Intermediate Hamiltonians for a Jaffe halo

In the continuum in three dimensions, H = −½∇² + V(r) (ħ = 1, unit mass), with V(r) = −0.5 ln(1 + 1/r). Bound the lowest level E with ℓ = 2 and with ℓ = 3, by splitting off a solvable Coulomb Hamiltonian H₀ and projecting the rest on N functions. Errors, in brackets, are relative to the binding energy.

Bounds are rounded outwards (lower ones down, upper ones up), and the Sturmians' κ and Z in the safe direction. Errors come from the printed numbers.

Write H = H₀ + W with W > 0. By Cauchy–Schwarz, W ≥ Σ|i⟩(B⁻¹)ᵢⱼ⟨j| for any N functions, where Bᵢⱼ = ⟨i|1/W|j⟩. Bazley takes H₀'s lowest eigenstates, so the levels are bounded below by those of an N×N matrix, but capped at the first level of H₀ that is left out. Ritz's upper bound uses ⟨i|W|j⟩ in place of B⁻¹. Integrals and eigenvalues are enclosed in interval arithmetic, and errors are measured from the middle of a validated node count's interval. The tables give that matrix's lowest eigenvalue, the cap, and the resulting bounds.

For ℓ = 2, −0.0130624091 < E < −0.0130624090, and the next level is between −0.007460 and −0.007459. The base potential −0.53/r leaves W = 0.53/r − 0.5 ln(1/r + 1). H₀'s levels begin −2809/180000, −0.008778125 and −0.005618, and its first two reduced radial functions are r³e^(−53r/300) and (1 − 53r/1200)r³e^(−53r/400). In the first, ⟨1/W⟩ ≈ 475.211, whose inverse 0.00210433 replaces ⟨W⟩ ≈ 0.00275056. For N = 2, with normalized functions, B ≈ [[475.2114, −196.7195], [−196.7195, 1102.017]] and B⁻¹ ≈ [[0.00227224, 0.000405614], [0.000405614, 0.000979833]].
N | matrix's lowest | cap | lower | Ritz | lower, next level
1 | −0.013501 | −0.00877813 | −0.01351 (3.4%) | −0.01285 (1.6%) | −0.00878 (18%)
2 | −0.013363 | −0.005618 | −0.01337 (2.4%) | −0.012984 (0.60%) | −0.00777 (4.2%)
3 | −0.013318 | −0.00390139 | −0.01332 (2.0%) | −0.013007 (0.42%) | −0.00769 (3.1%)
4 | −0.013297 | −0.00286633 | −0.01330 (1.8%) | −0.013015 (0.36%) | −0.00767 (2.8%)
6 | −0.013278 | −0.00173395 | −0.01328 (1.7%) | −0.013022 (0.31%) | −0.00764 (2.4%)

The deeper base −1.4/r, tuned for N = 6, has the levels −49/450, −49/800 and −0.0392. In its lowest state, ⟨1/W⟩ ≈ 8.063117, whose inverse 0.124022 replaces ⟨W⟩ ≈ 0.146330. For N = 2, with normalized functions, B ≈ [[8.06312, −2.67683], [−2.67683, 16.3806]] and B⁻¹ ≈ [[0.131136, 0.0214295], [0.0214295, 0.0645497]].
N | matrix's lowest | cap | lower | Ritz | lower, next level
1 | 0.01513 | −49/800 | −0.0613 (369%) | 0.0375 (387%) | −0.0613 (722%)
2 | −0.01066 | −0.0392 | −0.0392 (200%) | −0.0093 (29%) | −0.0392 (426%)
3 | −0.0129711 | −49/1800 | −0.0273 (109%) | −0.01288 (1.4%) | −0.0273 (266%)
4 | −0.013063353 | −0.02 | −0.0200 (53%) | −0.0130600 (0.018%) | −0.0200 (168%)
6 | −0.01306366 | −49/4050 | −0.0130637 (0.0099%) | −0.0130608 (0.012%) | −0.01210 (62%)
The cap sets the lower bound on E at N = 1, 2, 3 and 4.

Bound Coulomb states are not complete, but the Sturmians Sₙ, which are r³ e^(−κr) times Laguerre polynomials orthonormal in the weight 1/r, are. With a base −Z/r, they make H₀ + ½κ² diagonal, with entries κ(n + 3) − Z for n = 0, 1, …. Projecting W on Sₙ/r then proves E ≥ −½κ² if that diagonal plus B⁻¹ is positive, and no omitted entry is negative. Any Z ≥ 0.5 keeps W positive, and Z is taken about as large as the omitted entries allow. The Ritz column uses its own κ, at which −½κ² is its result. For N = 1, κ = 0.161648 and Z = 0.64 give the entries −0.155056 and 0.006592, and B⁻¹ ≈ 0.1550577 lifts the first to 1.7×10⁻⁶. For N = 2, κ = 0.1616337 and Z = 0.8 give the entries −0.3150989, −0.1534652 and 0.0081685. Then B ≈ [[3.17256477, −0.0589463045], [−0.0589463045, 3.17734136]], and the sum [[0.000212178, 0.00584968], [0.00584968, 0.161372]] has determinant 2.1×10⁻⁸.
N | κ | Z | lower | Sturmian Ritz | time
1 | 0.161648 | 0.64 | −0.0130651 (0.021%) | −0.013049 (0.10%) | 0.2 s
2 | 0.1616337 | 0.8 | −0.01306273 (0.0025%) | −0.0130608 (0.012%) | 0.5 s
3 | 0.16163218 | 0.96 | −0.013062481 (0.00055%) | −0.01306203 (0.0029%) | 0.7 s
From below, two Sturmians beat the best result with six bound states.

For ℓ = 3, −0.0075501267 < E < −0.0075501266, and the next level is between −0.0048650 and −0.0048649. With the base −0.53/r, H₀'s levels begin −0.008778125, −0.005618 and about −0.00390139, and its first two reduced radial functions are r⁴e^(−53r/400) and (1 − 53r/2000)r⁴e^(−53r/500). In the first, ⟨1/W⟩ ≈ 916.636, whose inverse 0.00109095 replaces ⟨W⟩ ≈ 0.00129837. For N = 2, with normalized functions, B ≈ [[916.636, −322.478], [−322.478, 1745.75]] and B⁻¹ ≈ [[0.00116677, 0.000215528], [0.000215528, 0.000612632]].
N | matrix's lowest | cap | lower | Ritz | lower, next level
1 | −0.007687 | −0.005618 | −0.00769 (1.9%) | −0.007479 (0.94%) | −0.00562 (16%)
2 | −0.0076291 | −0.00390139 | −0.007630 (1.1%) | −0.007529 (0.28%) | −0.00499 (2.6%)
3 | −0.0076113 | −0.00286633 | −0.007612 (0.82%) | −0.007537 (0.17%) | −0.004945 (1.6%)
4 | −0.0076031 | −0.00219453 | −0.007604 (0.71%) | −0.0075403 (0.13%) | −0.004930 (1.3%)
6 | −0.0075956 | −0.0014045 | −0.007596 (0.61%) | −0.0075425 (0.10%) | −0.004918 (1.1%)

The deeper base −1.2/r, tuned for N = 6, has the levels −0.045, −0.0288 and −0.02. In its lowest state, ⟨1/W⟩ ≈ 20.954277, whose inverse 0.0477230 replaces ⟨W⟩ ≈ 0.0540086. For N = 2, with normalized functions, B ≈ [[20.95428, −6.320774], [−6.320774, 37.01319]] and B⁻¹ ≈ [[0.0503148, 0.00859230], [0.00859230, 0.0284847]].
N | matrix's lowest | cap | lower | Ritz | lower, next level
1 | 0.00272 | −0.0288 | −0.0288 (281%) | 0.0091 (221%) | −0.0288 (492%)
2 | −0.006542 | −0.02 | −0.0200 (165%) | −0.00601 (20%) | −0.0200 (311%)
3 | −0.0075069 | −18/1225 | −0.01470 (95%) | −0.007470 (1.1%) | −0.01470 (202%)
4 | −0.0075500460 | −9/800 | −0.01125 (49%) | −0.00754958 (0.0072%) | −0.01125 (131%)
6 | −0.0075502128 | −0.0072 | −0.007550213 (0.0011%) | −0.00755000 (0.0017%) | −0.00720 (48%)
The cap sets the lower bound on E at N = 1, 2, 3 and 4.

With Sturmians, the entries are κ(n + 4) − Z. For N = 1, κ = 0.1228856 and Z = 0.614 give the entries −0.1224576 and 0.000428, and B⁻¹ ≈ 0.12245793 lifts the first to 3.3×10⁻⁷. For N = 2, κ = 0.12288342 and Z = 0.73 give the entries −0.23846632, −0.1155829 and 0.00730052. Then B ≈ [[4.1928756, −0.051205982], [−0.051205982, 4.1952110]], and the sum [[0.0000690392, 0.00291152], [0.00291152, 0.122820]] has determinant 2.4×10⁻⁹.
N | κ | Z | lower | Sturmian Ritz | time
1 | 0.1228856 | 0.614 | −0.00755044 (0.0042%) | −0.0075476 (0.033%) | 0.2 s
2 | 0.12288342 | 0.73 | −0.007550168 (0.00055%) | −0.00754988 (0.0033%) | 0.6 s
From below, two Sturmians beat the best result with six bound states.